Squares of differential operators for a quartic dispersion

(a) On the line, with p = −i d/dx, let H = p⁴ + p² + (1/2)x⁴ + x². Enclose E₀, the infimum of ⟨H⟩.
(b) As in (a), with H = p⁴ + p² + 2x⁴ + x².
(c) As in (a), with H = p⁴ + p² + 4x⁴ + x².

Bounds are rounded outwards (lower ones down, upper ones up). Gaps and percentages come from the rounded numbers as printed.

(a) H is real, so take ψ real. Products are reduced by parts: ∫fψψ′ = −½∫f′ψ², ∫fψ′ψ″ = −½∫f′ψ′² and ∫fψψ″ = ∫(½f″ψ² − fψ′²).

The squares
  ‖ψ″ + (1/3)ψ‖² = ⟨p⁴ − (2/3)p² + 1/9⟩
  (1/2)‖x²ψ − (2/3)ψ‖² = ⟨(1/2)x⁴ − (2/3)x² + 2/9⟩
  (5/3)‖ψ′ + xψ‖² = ⟨(5/3)p² + (5/3)x² − 5/3⟩
add up to ⟨H − 4/3⟩, so E₀ ≥ 4/3 > 1.333.

Mixing xψ′ into the squares does better:
  ‖ψ″ + (7/10)x²ψ + (7/6)xψ′ + (19/30)ψ‖² = ⟨p⁴ − (7/180)px²p − (73/30)p² + (49/100)x⁴ − (469/300)x² + 239/225⟩
  (1/100)‖x²ψ + (5/3)xψ′ − ψ‖² = ⟨(1/36)px²p + (1/100)x⁴ − (7/100)x² + 2/75⟩
  (1/90)‖xψ′ + ψ‖² = ⟨(1/90)px²p⟩
  (103/30)‖ψ′ + (90/103)xψ‖² = ⟨(103/30)p² + (270/103)x² − 3⟩
  (37/3090)‖xψ‖² = ⟨(37/3090)x²⟩
These add up to ⟨H − 86/45⟩, so E₀ ≥ 86/45 > 1.911.

The state e^(−2x²/5) has ⟨p⁴⟩ = 12/25, ⟨p²⟩ = 2/5, ⟨x⁴⟩ = 75/64 and ⟨x²⟩ = 5/8, so E₀ ≤ 12/25 + 2/5 + 75/128 + 5/8 = 6691/3200 < 2.091.

The state (1 − x²/12)e^(−x²/3) has ⟨p⁴⟩ = 371/681, ⟨p²⟩ = 295/681, ⟨x⁴⟩ = 3537/3632 and ⟨x²⟩ = 525/908, so E₀ ≤ 371/681 + 295/681 + 3537/7264 + 525/908 = 14841/7264 < 2.044.

So 1.911 ≤ E₀ ≤ 2.044, a gap of 6.6% of the height above the least value of H's Weyl symbol (2.01). Numerically (uncertified) E₀ ≈ 2.0117. On the same scale the lower bounds 1.333 and 1.911 miss it by 34% and 5.0%, and the upper bounds 2.091 and 2.044 by 3.9% and 1.6%.

(b) The squares
  ‖ψ″ + (2/3)ψ‖² = ⟨p⁴ − (4/3)p² + 4/9⟩
  2‖x²ψ − (1/3)ψ‖² = ⟨2x⁴ − (4/3)x² + 2/9⟩
  (7/3)‖ψ′ + xψ‖² = ⟨(7/3)p² + (7/3)x² − 7/3⟩
add up to ⟨H − 5/3⟩, so E₀ ≥ 5/3 > 1.666.

Mixing xψ′ into the squares does better:
  ‖ψ″ + (7/5)x²ψ + (33/20)xψ′ + (17/20)ψ‖² = ⟨p⁴ − (31/400)px²p − (67/20)p² + (49/25)x⁴ − (91/20)x² + 53/25⟩
  (1/25)‖x²ψ + xψ′ − ψ‖² = ⟨(1/25)px²p + (1/25)x⁴ − (1/5)x² + 2/25⟩
  (3/80)‖xψ′ + ψ‖² = ⟨(3/80)px²p⟩
  (87/20)‖ψ′ + (100/87)xψ‖² = ⟨(87/20)p² + (500/87)x² − 5⟩
  (1/348)‖xψ‖² = ⟨(1/348)x²⟩
These add up to ⟨H − 14/5⟩, so E₀ ≥ 14/5 = 2.8.

The state e^(−5x²/8) has ⟨p⁴⟩ = 75/64, ⟨p²⟩ = 5/8, ⟨x⁴⟩ = 12/25 and ⟨x²⟩ = 2/5, so E₀ ≤ 75/64 + 5/8 + 24/25 + 2/5 = 5051/1600 < 3.157.

The state (1 + x²/3)e^(−5x²/6) has ⟨p⁴⟩ = 1475/1476, ⟨p²⟩ = 145/246, ⟨x⁴⟩ = 423/820 and ⟨x²⟩ = 35/82, so E₀ ≤ 1475/1476 + 145/246 + 423/410 + 35/82 = 22489/7380 < 3.048.

So 2.800 ≤ E₀ ≤ 3.048, a gap of 8.3% of the height above the least value of H's Weyl symbol (3.00). Numerically (uncertified) E₀ ≈ 3.0019. On the same scale the lower bounds 1.666 and 2.800 miss it by 45% and 6.7%, and the upper bounds 3.157 and 3.048 by 5.2% and 1.5%.

(c) The squares
  ‖ψ″ + (1/2)ψ‖² = ⟨p⁴ − p² + 1/4⟩
  4‖x²ψ − (7/16)ψ‖² = ⟨4x⁴ − (7/2)x² + 49/64⟩
  2‖ψ′ + (3/2)xψ‖² = ⟨2p² + (9/2)x² − 3⟩
add up to ⟨H − 127/64⟩, so E₀ ≥ 127/64 > 1.984.

Mixing xψ′ into the squares does better:
  ‖ψ″ + 2x²ψ + 2xψ′ + ψ‖² = ⟨p⁴ − 4p² + 4x⁴ − 8x² + 3⟩
  5‖ψ′ + (4/3)xψ‖² = ⟨5p² + (80/9)x² − 20/3⟩
  (1/9)‖xψ‖² = ⟨(1/9)x²⟩
These add up to ⟨H − 11/3⟩, so E₀ ≥ 11/3 > 3.666.

The state e^(−3x²/4) has ⟨p⁴⟩ = 27/16, ⟨p²⟩ = 3/4, ⟨x⁴⟩ = 1/3 and ⟨x²⟩ = 1/3, so E₀ ≤ 27/16 + 3/4 + 4/3 + 1/3 = 197/48 < 4.105.

The state (1 + x²/2)e^(−x²) has ⟨p⁴⟩ = 105/83, ⟨p²⟩ = 55/83, ⟨x⁴⟩ = 537/1328 and ⟨x²⟩ = 127/332, so E₀ ≤ 105/83 + 55/83 + 537/332 + 127/332 = 326/83 < 3.928.

So 3.666 ≤ E₀ ≤ 3.928, a gap of 6.8% of the height above the least value of H's Weyl symbol (3.86). Numerically (uncertified) E₀ ≈ 3.8630. On the same scale the lower bounds 1.984 and 3.666 miss it by 49% and 5.1%, and the upper bounds 4.105 and 3.928 by 6.3% and 1.7%.